Weighted clusters for the spin-1/2 Heisenberg model on the doubly decorated triangular lattice, J = (1, 1)

Spins 1/2 sit on the infinite triangular lattice with two extra sites in a row on every bond. Its 2D cell has seven sites (A, B1 to B6), and B2(−1,0) is B2 shifted by (−1,0) cells. Each cell's nine bonds form two symmetry classes:
class 1, J₁ = 1: A–B1, A–B2, A–B3, A–B4, A–B5, A–B6 (making six-arm stars)
class 2, J₂ = 1: B1–B2(−1,0), B3–B5(0,1), B4–B6(−1,1) (making dimers)
H = Σ J Sᵢ·Sⱼ counts each bond once, with ħ = 1. Bound the ground-state energy per site, e.

Bounds are rounded outwards (lower ones down, upper ones up). Gaps and percentages come from the printed numbers.

Let c₁, c₂ be the means of ⟨S·S⟩ over each class. Then e = (6/7)c₁ + (3/7)c₂. Adding angular momenta shows c₁ + c₂ ≥ −1 on a two-arm star (B1, A, B2(−1,0)) and 6c₁ ≥ −2 on a six-arm star (A, B1, B2, B3, B4, B5, B6). Multiplying by 3/7 and 1/14 and summing gives e ≥ −0.5715.

Any state bounds e from above. These repeat a unit along the given cell vectors, perhaps with commuting or disjoint gates on top, so that interval arithmetic can evaluate them on the infinite lattice.
optimized unit | repeated by | e ≤
21 unentangled spins | (1,1) (1,−2) | −0.3020
21 spins with 27 commuting gates exp(−iθSᶻSᶻ), one a bond, in local axes | (1,1) (1,−2) | −0.4412
one 14-site cluster | (1,0) (1,−2) | −0.4312
one 13-site and one 8-site cluster joined by three 4-site and two 2-site gates | (1,1) (1,−2) | −0.4589

For Anderson's cluster bound, spread one cell's total couplings, 6 for c₁ and 3 for c₂, over the matching terms in a cluster, to make an operator W. Averaged over its symmetry copies, ⟨W⟩ = 7e in the ground state, so e ≥ λ/7 for its lowest eigenvalue λ. The weights can be tuned, and other terms added with weights that cancel over equivalent places, since neither changes that average. These are six of 45 clusters tried with tuned weights, each the best trade-off of bound and simplicity in its size range, except IV, picked as a weaker contrast:
I, B1 with its two neighbours and two further sites: B1, A, B2(−1,0), B4, B5
II, B1 with its two neighbours and five further sites: B1, A, B2(−1,0), A(−1,0), B4, B5, B3, B6
III, a class-1 bond with five of its six neighbours and four further sites: A, B1, B2(−1,0), B4, B5, B3, B6, B3(0,−1), B6(−1,1), B5(0,1), B4(1,−1)
IV, a class-2 bond with its two neighbours and eight further sites: B1, B2(−1,0), A, A(−1,0), B4, B5, B3(−1,0), B6(−1,0), B3, B6, B4(−1,0), B5(−1,0)
V, A with its six neighbours and six further sites: A, B1, B2, B3, B4, B5, B6, B1(1,0), B2(−1,0), B3(0,−1), B5(0,1), B4(1,−1), B6(−1,1)
VI, a class-1 bond with its six neighbours and seven further sites: A, B1, B2, B2(−1,0), A(−1,0), B1(1,0), B4, B5, B3, B6, A(1,0), B3(0,−1), B6(−1,1), B5(0,1), B4(1,−1)

The table has certified lower bounds on e, with the number of free weights in brackets. The gap is from a row's best bound to the best trial state's energy, relative to that energy's magnitude, 0.4589.
cluster | sites | bonds by class | equal weights | tuned weights | added pair terms | added four-site terms | gap | seconds
I | 5 | 3+1 | −0.6304 | −0.5938 (1) | none free | none free | 29% | <0.1
II | 8 | 6+1 | −0.5576 | −0.5348 (3) | −0.5239 (7) | −0.5228 (18) | 14% | 0.2
III | 11 | 5+5 | −0.5154 | −0.5154 (4) | −0.5154 (19) | not run | 12% | 0.1
IV | 12 | 10+1 | −0.5852 | −0.5348 (2) | −0.5238 (5) | −0.5226 (16) | 14% | 0.7
V | 13 | 6+6 | −0.5025 | none free | none free | none free | 9.5% | 0.2
VI | 15 | 8+6 | −0.5504 | −0.5002 (3) | −0.4870 (17) | not run | 6.1% | 13
On VI, tuned weights close 55% of the gap from −0.5504 and added pair terms 14%. The 11 sites of III beat the 12 of IV by 0.0072.

Number the sites of V from 1 to 13. Equal weights put 1 for c₁ on 1–2, 1–3, 1–4, 1–5, 1–6, 1–7; 0.5 for c₂ on 2–9, 3–8, 4–11, 5–13, 6–10, 7–12. For total Sᶻ = 1/2, 3/2, 5/2, 7/2, 9/2, W's lowest levels are −3.5172, −3.1775, −2.7698, −2.3143, −1.8200, and no other sector goes below the least of them. Interval Cholesky factorization proves W ≥ −3.5172, so e ≥ −0.5025.

The best lower bound is the table's entry for VI with added pair terms, whose certificate isn't printed. So −0.4870 ≤ e ≤ −0.4589, which is 0.1569 to 0.1850 below the unentangled state's −0.3020. Diagonalizing 14 sites with periods (1,0) (1,−2) gives an uncertified −0.4624.
uncertified mean | optimum of cluster VI | best trial state | difference × coefficient in e
c₁ | −0.2667 | −0.2427 | 0.0206
c₂ | −0.6029 | −0.5855 | 0.0075
The last column adds up to 0.0281, which is cluster VI's gap.

Reusing cluster V, without added terms, at other values of J₂ gives these bounds, beside its uncertified means:
J₂ | e ≥ | c₁ | c₂
0.25 | −0.3267 | −0.33 | −0.44
0.5 | −0.3791 | −0.31 | −0.53
0.75 | −0.4387 | −0.29 | −0.58
1.25 | −0.5689 | −0.27 | −0.63
1.5 | −0.6370 | −0.26 | −0.64
2 | −0.7773 | −0.24 | −0.66
Used as a trial state at another J₂, the original ground state has energy e + ((3/7)c₂)(J₂ − 1), which can't be below that row's bound. Since e ≤ −0.4589, J₂ = 2 gives c₂ ≥ (−0.7773 + 0.4589)/(3/7) ≥ −0.743 and J₂ = 0.25 gives c₂ ≤ (−0.3267 + 0.4589)/(−9/28) ≤ −0.411.